XY triangular-lattice fragment of six spins with a staggered mode

With Pauli matrices X, Y, Z, and no cut-off on the quanta, whose energy is the unit,
H = h + a†a + gV(a + a†), g = 0.2,
h = −0.5(X₁X₂ + Y₁Y₂ + X₁X₄ + Y₁Y₄ + X₂X₃ + Y₂Y₃ + X₂X₄ + Y₂Y₄ + X₂X₆ + Y₂Y₆ + X₃X₄ + Y₃Y₄ + X₃X₅ + Y₃Y₅ + X₃X₆ + Y₃Y₆ + X₄X₅ + Y₄Y₅),
V = Z₁ − Z₂ + Z₃ − Z₄ + Z₅ + Z₆.
Enclose the lowest energy E.

Bounds are rounded outwards (lower ones down, upper ones up). Gaps come from the printed numbers.

h has the lowest level −5.5311. With |A|² = A†A, dropping |a + gV|² leaves h − 0.04V² ≥ −5.816, where
V² = 6 − 2(Z₁Z₂ − Z₁Z₃ + Z₁Z₄ − Z₁Z₅ − Z₁Z₆ + Z₂Z₃ − Z₂Z₄ + Z₂Z₅ + Z₂Z₆ + Z₃Z₄ − Z₃Z₅ − Z₃Z₆ + Z₄Z₅ + Z₄Z₆ − Z₅Z₆).
The bound ignores the commutators
C = [h, V] = −2i(X₁Y₂ − Y₁X₂ + X₁Y₄ − Y₁X₄ − X₂Y₃ + Y₂X₃ − X₂Y₆ + Y₂X₆ + X₃Y₄ − Y₃X₄ − X₄Y₅ + Y₄X₅),
D = [V, C] = 8(X₁X₂ + Y₁Y₂ + X₁X₄ + Y₁Y₄ + X₂X₃ + Y₂Y₃ + X₂X₆ + Y₂Y₆ + X₃X₄ + Y₃Y₄ + X₄X₅ + Y₄Y₅),
C†C = 48 − 8(Z₁Z₂ + Z₁Z₄ − X₁X₅ − Y₁Y₅ − X₁X₆ − Y₁Y₆ + Z₂Z₃ + Z₂Z₆ + Z₃Z₄ − X₃X₅ − Y₃Y₅ − X₃X₆ − Y₃Y₆ + Z₄Z₅) + 16(X₁X₃ + Y₁Y₃ + X₂X₄ + Y₂Y₄) − 8(X₁X₂Y₃Y₄ + X₁Y₂Y₃X₄ + Y₁X₂X₃Y₄ + Y₁Y₂X₃X₄ + X₁Y₂X₄Y₅ − X₁Y₂Y₄X₅ − Y₁X₂X₄Y₅ + Y₁X₂Y₄X₅ + X₁X₂Y₄Y₆ − X₁Y₂Y₄X₆ − Y₁X₂X₄Y₆ + Y₁Y₂X₄X₆ − X₂Y₃X₄Y₅ + X₂Y₃Y₄X₅ + Y₂X₃X₄Y₅ − Y₂X₃Y₄X₅ + X₂X₃Y₄Y₆ − X₂Y₃X₄Y₆ − Y₂X₃Y₄X₆ + Y₂Y₃X₄X₆ − X₂X₄Y₅Y₆ + X₂Y₄X₅Y₆ + Y₂X₄Y₅X₆ − Y₂Y₄X₅X₆) + 16(X₁Y₂X₃Y₄ + Y₁X₂Y₃X₄).

Eigenstates have ⟨[H, Va]⟩ = ⟨(C − V)a − gV²⟩ = 0. Adding cg times this and its adjoint turns the square into |a + g(1 − c)V − gcC|², and leaves h − g²[(1 + c²)V² − c(1 − c)D + c²C†C]. Its lowest level, a lower bound on E for any c, is at least −5.716 at c = 0.05, −5.655 at 0.1, −5.633 at 0.15, −5.652 at 0.2 and −5.712 at 0.25 (near the best of eleven values tried, 20 ms in all). For c = 0.15 the operator is
h − 0.0409V² + 0.0051D − 0.0009C†C.

The adiabatic bound works with the coordinate q = (a + a†)/2 instead. The zero-point energy of an oscillator of frequency κ gives a†a ≥ (1 − κ²)q² − (1 − κ)/2, and what is left can be minimized at each q. The lowest level of h + 0.4qV is concave in q, so it lies above its chords, and its slope is at most 2.4 in size. At q = 0, ±0.2, …, ±1.4 it is at least −5.532, −5.542, −5.573, −5.624, −5.696, −5.787, −5.96, −6.189. With κ = 0.65 the worst piece is −5.532 − 0.05q + 0.5775q² − 0.175, at q ≈ 0.043, so E ≥ −5.709. A finer and wider grid gives −5.657 at κ = 0.75, and a coherent state at q = 0 gives E ≤ −5.531.

Ritz gives −5.5829 with 1 quantum, −5.58659 with 2 and −5.5869101 with 4. From below, E ≥ x if every 64×64 pivot Fₙ = h + n − x − (n + 1)g²VFₙ₊₁⁻¹V is positive, where a completed square shows Fₙ ≥ n/2 for large n. With that and Ritz at 18 quanta, E is in [−5.5869114, −5.5869113] (70 ms). Relative to the shift from h's level (≈ 0.0558) the gaps are 411% (square), 83% (commutator) and 126% (adiabatic).

uncertified means | h | V² | D | C†C
lowest level at c = 0 | −5.52 | 7.46 | 59.56 | 124.55
at c = 0.15 | −5.53 | 7.20 | 59.30 | 128.02
Ritz state, with ⟨a†a⟩ ≈ 0.015 | −5.48 | 7.02 | 58.47 | 132.79

As g varies, with the lower bounds on the left:
g | square | commutator (c) | adiabatic (κ) | E | coherent state
0.05 | −5.549 | −5.538 (0.15) | −5.539 (0.985) | [−5.535, −5.534] | −5.531
0.1 | −5.600 | −5.556 (0.15) | −5.557 (0.95) | [−5.545, −5.544] | −5.531
0.15 | −5.688 | −5.587 (0.15) | −5.592 (0.88) | [−5.562, −5.561] | −5.531
0.2 | −5.816 | −5.633 (0.15) | −5.657 (0.75) | [−5.587, −5.586] | −5.531
0.3 | −6.211 | −5.779 (0.15) | −5.832 (0.4) | [−5.672, −5.671] | −5.531
0.4 | −7.344 | −6.933 (0.1) | −7.210 (0.05) | [−6.792, −6.791] | −6.721